Two coupled potential curves

(a) A particle on the line with two internal states has H = −d²/dx² + [[V₁, C], [C, V₂]] (ħ²/2m = 1), with V₁ = x² + 4x, V₂ = 9x² − 6x + 2 and C = x/2. Enclose its lowest energy E₀.
(b) As in (a), with C = 2x.
(c) As in (a), with C = 5x.

Bounds are rounded outwards (lower ones down, upper ones up). Gaps and percentages come from the rounded numbers as printed.

(a) Each channel obeys −d²/dx² ≥ W′ − W² with a W of its own. So with Uᵢ = Vᵢ + Wᵢ′ − Wᵢ², H ≥ E if U₁ > E and (U₁ − E)(U₂ − E) ≥ C² everywhere.

Take W₁ = x + 2 and W₂ = 0, and E = −61/20. Then
  U₁ − E = 1/20
  U₂ − E = 9x² − 6x + 101/20
  (U₁ − E)(U₂ − E) − C² = x²/5 − 3x/10 + 101/400 = (1/5)(x − 3/4)² + 7/50
so E₀ ≥ −61/20 = −3.05.

Upper bound. Put exp(−a(x − bᵢ)²/2) in channel i, with overlap exp(−a(b₁ − b₂)²/4). For a = 1, b₁ = −2 and b₂ = −2, the channels' energies are 1/2 + 1/2 − 4 = −3 and 1/2 + 9/2 + 50 = 55, and their coupling is −1. So E₀ ≤ 26 − √(29² + 1) = 26 − √842 < −3.0172.

So −3.0500 ≤ E₀ ≤ −3.0172, a gap of 3.3% of the height above the lower adiabatic curve's minimum (1.00). Numerically (uncertified) E₀ ≈ −3.01774. On the same scale the lower bound misses it by 3.2%, and the upper by 0.054%.

(b) Take W₁ = W₂ = 7x/8 + 7/4, and E = −7/2. Then
  U₁ − E = 15x²/64 + 15x/16 + 21/16 = (15/64)(x + 2)² + 3/8
  U₂ − E = 527x²/64 − 145x/16 + 53/16
  (U₁ − E)(U₂ − E) − C² = 7905x⁴/4096 + 2865x³/512 − 467x²/512 − 1125x/128 + 1113/256 = (x − 2/3)²[(7905/4096)(x + 3346/1581)² + 92185/404736] + (1/4)(x − 85/72)² + 1163/20736
so E₀ ≥ −7/2 = −3.5.

For a = 1, b₁ = −2 and b₂ = −5/3, the channels' energies are 1/2 + 1/2 − 4 = −3 and 1/2 + 9/2 + 37 = 42, and their coupling is −11e^(−1/36)/3. So E₀ ≤ 39/2 − √((45/2)² + 121e^(−1/18)/9) < −3.2808.

So −3.5000 ≤ E₀ ≤ −3.2808, a gap of 22% of the height above the lower adiabatic curve's minimum (1.01). Numerically (uncertified) E₀ ≈ −3.28384. On the same scale the lower bound misses it by 21%, and the upper by 0.30%.

(c) Take W₁ = W₂ = 4x/5 + 8/5, and E = −26/5. Then
  U₁ − E = 9x²/25 + 36x/25 + 86/25 = (9/25)(x + 2)² + 2
  U₂ − E = 209x²/25 − 214x/25 + 136/25
  (U₁ − E)(U₂ − E) − C² = 1881x⁴/625 + 5598x³/625 − 4131x²/625 − 13508x/625 + 11696/625 = (1881/625)(x² + 311x/209 − 9/4)² + (2817/10450)(x − 15257/5634)² + 67637/45072
so E₀ ≥ −26/5 = −5.2.

For a = 1, b₁ = −9/4 and b₂ = −2, the channels' energies are 1/2 + 1/2 − 63/16 = −47/16 and 1/2 + 9/2 + 50 = 55, and their coupling is −85e^(−1/64)/8. So E₀ ≤ 833/32 − √((927/32)² + 7225e^(−1/32)/64) < −4.768.

So −5.200 ≤ E₀ ≤ −4.768, a gap of 41% of the height above the lower adiabatic curve's minimum (1.06). Numerically (uncertified) E₀ ≈ −4.7722. On the same scale the lower bound misses it by 40%, and the upper by 0.40%.